Onsager's bound for Dy²⁷⁺

In atomic units and in the continuum, 39 electrons around a fixed charge 66 have H = Σ (pᵢ²/2 − 66/rᵢ) + Σ 1/rᵢⱼ, with 741 pairs. Bound the lowest energy E.

Final and intermediate bounds are rounded outwards (lower ones down, upper ones up), with their coefficients rounded in the safe direction. Gaps and percentages come from the printed numbers.

1. Bare shells. The repulsion is positive and can be dropped. The levels −2178/n², with 2n² places each, fill as 2, 8, 18, 11, so E ≥ −2178·(2 + 8/4 + 18/9 + 11/16) = −116523/8 ≥ −14566.

2. Screened shells. Let v = δ/(e^(δr) − 1). Lowering the centrifugal 1/r² to v² + δv makes −66v solvable (Eckart), with levels −(66/n − nδ/2)²/2 for all ℓ < n. Once n²δ ≥ 132 a level counts as 0, which is higher. Their filled sum is at least
S = −(66 − δ/2)² − 4(33 − δ)² − 9(22 − 3δ/2)² = −13068 + 924δ − 49δ²/2, if δ ≥ 33/4, which unbinds n = 4 and leaves 11 of the 39 at zero energy.
A cloud with potential Q(1/r − v) turns p²/2 − 66/r into Q/66 of the screened operator plus 1 − Q/66 of the bare one, and each is filled separately.

3. Onsager's inequality. The kernel (1 − e^(−μr))/r < 1/r is positive definite, and completing its square about a potential u(r)/r with u(0) = 0 gives Σ 1/rᵢⱼ ≥ Σ u(rᵢ)/rᵢ − ½∫(u′² + u″²/μ²)dr − 39μ/2. For u = Q(1 − rv) the integral term is Q²(δ + δ³/(5μ²))(15 − π²)/36, and (15 − π²)/36 < 1/7. The best μ/δ is near (4Q²/1365)^(1/3). Here and below, the rows show the best Q from a scan of integers, and a few others.
Q = 19, μ = δ: E ≥ (19/66)S − (47/66)·14566 − (361/7 + 361/(35·1²) + 39·1/2)δ ≥ −14135 + 184.6δ − 7.054δ², at least −12928 for δ = 13.
Q = 29, μ = 1.4δ: E ≥ (29/66)S − (37/66)·14566 − (841/7 + 841/(35·1.4²) + 39·1.4/2)δ ≥ −13908 + 246.2δ − 10.77δ², at least −12503 for δ = 11.
Q = 39, μ = 1.6δ: E ≥ (13/22)S − (9/22)·14566 − (1521/7 + 1521/(35·1.6²) + 39·1.6/2)δ ≥ −13681 + 280.5δ − 14.48δ², at least −12323 for δ = 9.7.
Q = 44, μ = 1.8δ: E ≥ (2/3)S − (1/3)·14566 − (1936/7 + 1936/(35·1.8²) + 39·1.8/2)δ ≥ −13568 + 287.2δ − 16.34δ², at least −12307 for δ = 8.8.

4. A trial state. For this bound, take the filling 1s² 2p⁶ 2s² 3d¹⁰ 3s² 3p⁶ 4f¹¹, which needn't be the atom's own. Average over determinants and drop exchange. By Newton's theorem each pair repels by at most ⟨1/r⟩ of its later member, so each subshell sees a point charge Z* and can be hydrogenic. Within a nodeless one there is a further factor 1 − C(4n, 2n)/16ⁿ, at most 5/8 for 1s, 0.73 for 2p, 0.78 for 3d and 0.81 for 4f. Some combination of hydrogenic 2p and 3p is orthogonal to the 2p already chosen, and serves as 3p with energy at most −Z*²/18; likewise for 2s and 3s.
1s²: Z* = 66 − 5/16 = 65.6875, energy −2·65.6875²/2 ≤ −4314
2p⁶: Z* = 66 − 2 − 2.5·0.73 = 62.175, energy −6·62.175²/8 ≤ −2899
2s²: Z* = 66 − 8 − 0.5 = 57.5, energy −2·57.5²/8 ≤ −826
3d¹⁰: Z* = 66 − 10 − 4.5·0.78 = 52.49, energy −10·52.49²/18 ≤ −1530
3s²: Z* = 66 − 20 − 0.5 = 45.5, energy −2·45.5²/18 ≤ −230
3p⁶: Z* = 66 − 22 − 2.5 = 41.5, energy −6·41.5²/18 ≤ −574
4f¹¹: Z* = 66 − 28 − 5·0.81 = 33.95, energy −11·33.95²/32 ≤ −396
The sum gives E ≤ −10769.

Result: −12307 ≤ E ≤ −10769. Relative to the trial state's total binding, 10769, the gaps are 35.3% (no repulsion) and 14.3% (Onsager). Screening with Q = 44 closes 59.5% of the first gap.

Uncertified slack: at Q = 44 and δ = 8.8 the true one-particle levels are 1s² −1990.9, 2s² −376.6, 2p⁶ −372.4, 3s² −104.9, 3p⁶ −101.3, 3d¹⁰ −93.8, 4s² −36.1, 4p⁶ −34.0, 4d³ −29.4. They sum to about −9089, against (2/3)S − (1/3)·14566 ≈ −9411, so step 2 loses 322. A numerical mean field with exchange gives −11293, which is 524 below the trial bound. That leaves 692 of the gap 1538 to Onsager's step and that estimate's own error.

Second case. Onsager's bound for Tl⁴²⁺. 39 electrons around a fixed charge 81 have H = Σ (pᵢ²/2 − 81/rᵢ) + Σ 1/rᵢⱼ, with 741 pairs.

1. Bare shells. The levels −6561/(2n²), with 2n² places each, fill as 2, 8, 18, 11, so E ≥ −(6561/2)·(2 + 8/4 + 18/9 + 11/16) = −702027/32 ≥ −21939.

2. Screened shells. Their filled sum is at least
S = −(81 − δ/2)² − 4(81/2 − δ)² − 9(27 − 3δ/2)² = −19683 + 1134δ − 49δ²/2, if δ ≥ 81/8, which unbinds n = 4 and leaves 11 of the 39 at zero energy.

3. One kernel for everything. The kernel w = 1/r − v has a positive Fourier transform (Mathieu's inequality), and w(0) = δ/2. So the w-energy of 39 unit charges and a central −Q, self-energies included, isn't negative: Σ 1/rᵢⱼ ≥ QΣ w(rᵢ) − (39 + Q²)δ/4.
Q = 19: E ≥ (19/81)S − (62/81)·21939 − (39/4 + 361/4)δ ≥ −21410 + 166δ − 5.747δ², at least −20213 for δ = 14.
Q = 25: E ≥ (25/81)S − (56/81)·21939 − (39/4 + 625/4)δ ≥ −21243 + 184δ − 7.562δ², at least −20124 for δ = 12.
Q = 39: E ≥ (13/27)S − (14/27)·21939 − (39/4 + 1521/4)δ ≥ −20853 + 156δ − 11.80δ², at least −20565 for δ = 11.

4. Onsager's inequality. The kernel (1 − e^(−μr))/r < 1/r is positive definite, and completing its square about a potential u(r)/r with u(0) = 0 gives Σ 1/rᵢⱼ ≥ Σ u(rᵢ)/rᵢ − ½∫(u′² + u″²/μ²)dr − 39μ/2. The best μ/δ is near (4Q²/1365)^(1/3).
Q = 19, μ = δ: E ≥ (19/81)S − (62/81)·21939 − (361/7 + 361/(35·1²) + 39·1/2)δ ≥ −21410 + 184.6δ − 5.747δ², at least −19928 for δ = 16.
Q = 29, μ = 1.4δ: E ≥ (29/81)S − (52/81)·21939 − (841/7 + 841/(35·1.4²) + 39·1.4/2)δ ≥ −21132 + 246.2δ − 8.772δ², at least −19405 for δ = 14.
Q = 39, μ = 1.6δ: E ≥ (13/27)S − (14/27)·21939 − (1521/7 + 1521/(35·1.6²) + 39·1.6/2)δ ≥ −20853 + 280.5δ − 11.80δ², at least −19187 for δ = 12.
Q = 44, μ = 1.8δ: E ≥ (44/81)S − (37/81)·21939 − (1936/7 + 1936/(35·1.8²) + 39·1.8/2)δ ≥ −20714 + 287.2δ − 13.31δ², at least −19166 for δ = 11.

5. A trial state.
1s²: Z* = 81 − 5/16 = 80.6875, energy −2·80.6875²/2 ≤ −6510
2p⁶: Z* = 81 − 2 − 2.5·0.73 = 77.175, energy −6·77.175²/8 ≤ −4466
2s²: Z* = 81 − 8 − 0.5 = 72.5, energy −2·72.5²/8 ≤ −1314
3d¹⁰: Z* = 81 − 10 − 4.5·0.78 = 67.49, energy −10·67.49²/18 ≤ −2530
3s²: Z* = 81 − 20 − 0.5 = 60.5, energy −2·60.5²/18 ≤ −406
3p⁶: Z* = 81 − 22 − 2.5 = 56.5, energy −6·56.5²/18 ≤ −1064
4f¹¹: Z* = 81 − 28 − 5·0.81 = 48.95, energy −11·48.95²/32 ≤ −823
The sum gives E ≤ −17113.

Result: −19166 ≤ E ≤ −17113. Relative to the trial state's total binding, 17113, the gaps are 28.2% (no repulsion), 17.6% (Onsager, one kernel) and 12.0% (Onsager). Screening with Q = 44 closes 57.5% of the first gap.

Uncertified slack: at Q = 44 and δ = 11 the true one-particle levels are 1s² −3046.7, 2s² −610.7, 2p⁶ −605.4, 3s² −193.7, 3p⁶ −189.2, 3d¹⁰ −179.7, 4s² −79.3, 4p⁶ −76.4, 4d³ −70.2. They sum to about −15094, against (44/81)S − (37/81)·21939 ≈ −15548, so step 2 loses 454. A numerical mean field with exchange gives −17828, which is 715 below the trial bound. That leaves 884 of the gap 2053 to Onsager's step and that estimate's own error.

Third case. Onsager's bound for Rg⁷²⁺. 39 electrons around a fixed charge 111 have H = Σ (pᵢ²/2 − 111/rᵢ) + Σ 1/rᵢⱼ, with 741 pairs.

1. Bare shells. The levels −12321/(2n²), with 2n² places each, fill as 2, 8, 18, 11, so E ≥ −(12321/2)·(2 + 8/4 + 18/9 + 11/16) ≥ −41200.

2. Screened shells. Their filled sum is at least
S = −(111 − δ/2)² − 4(111/2 − δ)² − 9(37 − 3δ/2)² = −36963 + 1554δ − 49δ²/2, if δ ≥ 111/8, which unbinds n = 4 and leaves 11 of the 39 at zero energy.

3. Onsager's inequality. The kernel (1 − e^(−μr))/r < 1/r is positive definite, and completing its square about a potential u(r)/r with u(0) = 0 gives Σ 1/rᵢⱼ ≥ Σ u(rᵢ)/rᵢ − ½∫(u′² + u″²/μ²)dr − 39μ/2. The best μ/δ is near (4Q²/1365)^(1/3).
Q = 19, μ = δ: E ≥ (19/111)S − (92/111)·41200 − (361/7 + 361/(35·1²) + 39·1/2)δ ≥ −40480 + 184.6δ − 4.194δ², at least −38450 for δ = 22.
Q = 29, μ = 1.4δ: E ≥ (29/111)S − (82/111)·41200 − (841/7 + 841/(35·1.4²) + 39·1.4/2)δ ≥ −40100 + 246.2δ − 6.401δ², at least −37740 for δ = 19.
Q = 39, μ = 1.6δ: E ≥ (13/37)S − (24/37)·41200 − (1521/7 + 1521/(35·1.6²) + 39·1.6/2)δ ≥ −39720 + 280.5δ − 8.609δ², at least −37440 for δ = 16.
Q = 43, μ = 1.8δ: E ≥ (43/111)S − (68/111)·41200 − (1849/7 + 1849/(35·1.8²) + 39·1.8/2)δ ≥ −39560 + 286.4δ − 9.491δ², at least −37400 for δ = 15.

4. A trial state.
1s²: Z* = 111 − 5/16 = 110.6875, energy −2·110.6875²/2 ≤ −12251
2p⁶: Z* = 111 − 2 − 2.5·0.73 = 107.175, energy −6·107.175²/8 ≤ −8614
2s²: Z* = 111 − 8 − 0.5 = 102.5, energy −2·102.5²/8 ≤ −2626
3d¹⁰: Z* = 111 − 10 − 4.5·0.78 = 97.49, energy −10·97.49²/18 ≤ −5280
3s²: Z* = 111 − 20 − 0.5 = 90.5, energy −2·90.5²/18 ≤ −910
3p⁶: Z* = 111 − 22 − 2.5 = 86.5, energy −6·86.5²/18 ≤ −2494
4f¹¹: Z* = 111 − 28 − 5·0.81 = 78.95, energy −11·78.95²/32 ≤ −2142
The sum is −34317, and rounding up, E ≤ −34310.

Result: −37400 ≤ E ≤ −34310. Relative to the trial state's total binding, 34310, the gaps are 20.1% (no repulsion) and 9.0% (Onsager). Screening with Q = 43 closes 55.2% of the first gap.

Uncertified slack: at Q = 43 and δ = 15 the true one-particle levels are 1s² −5849, 2s² −1261, 2p⁶ −1254, 3s² −456, 3p⁶ −449, 3d¹⁰ −437, 4s² −214, 4p⁶ −209, 4d³ −201. They sum to about −32005, against (43/111)S − (68/111)·41200 ≈ −32664, so step 2 loses 659. A numerical mean field with exchange gives −35413, which is 1103 below the trial bound. That leaves 1328 of the gap 3090 to Onsager's step and that estimate's own error.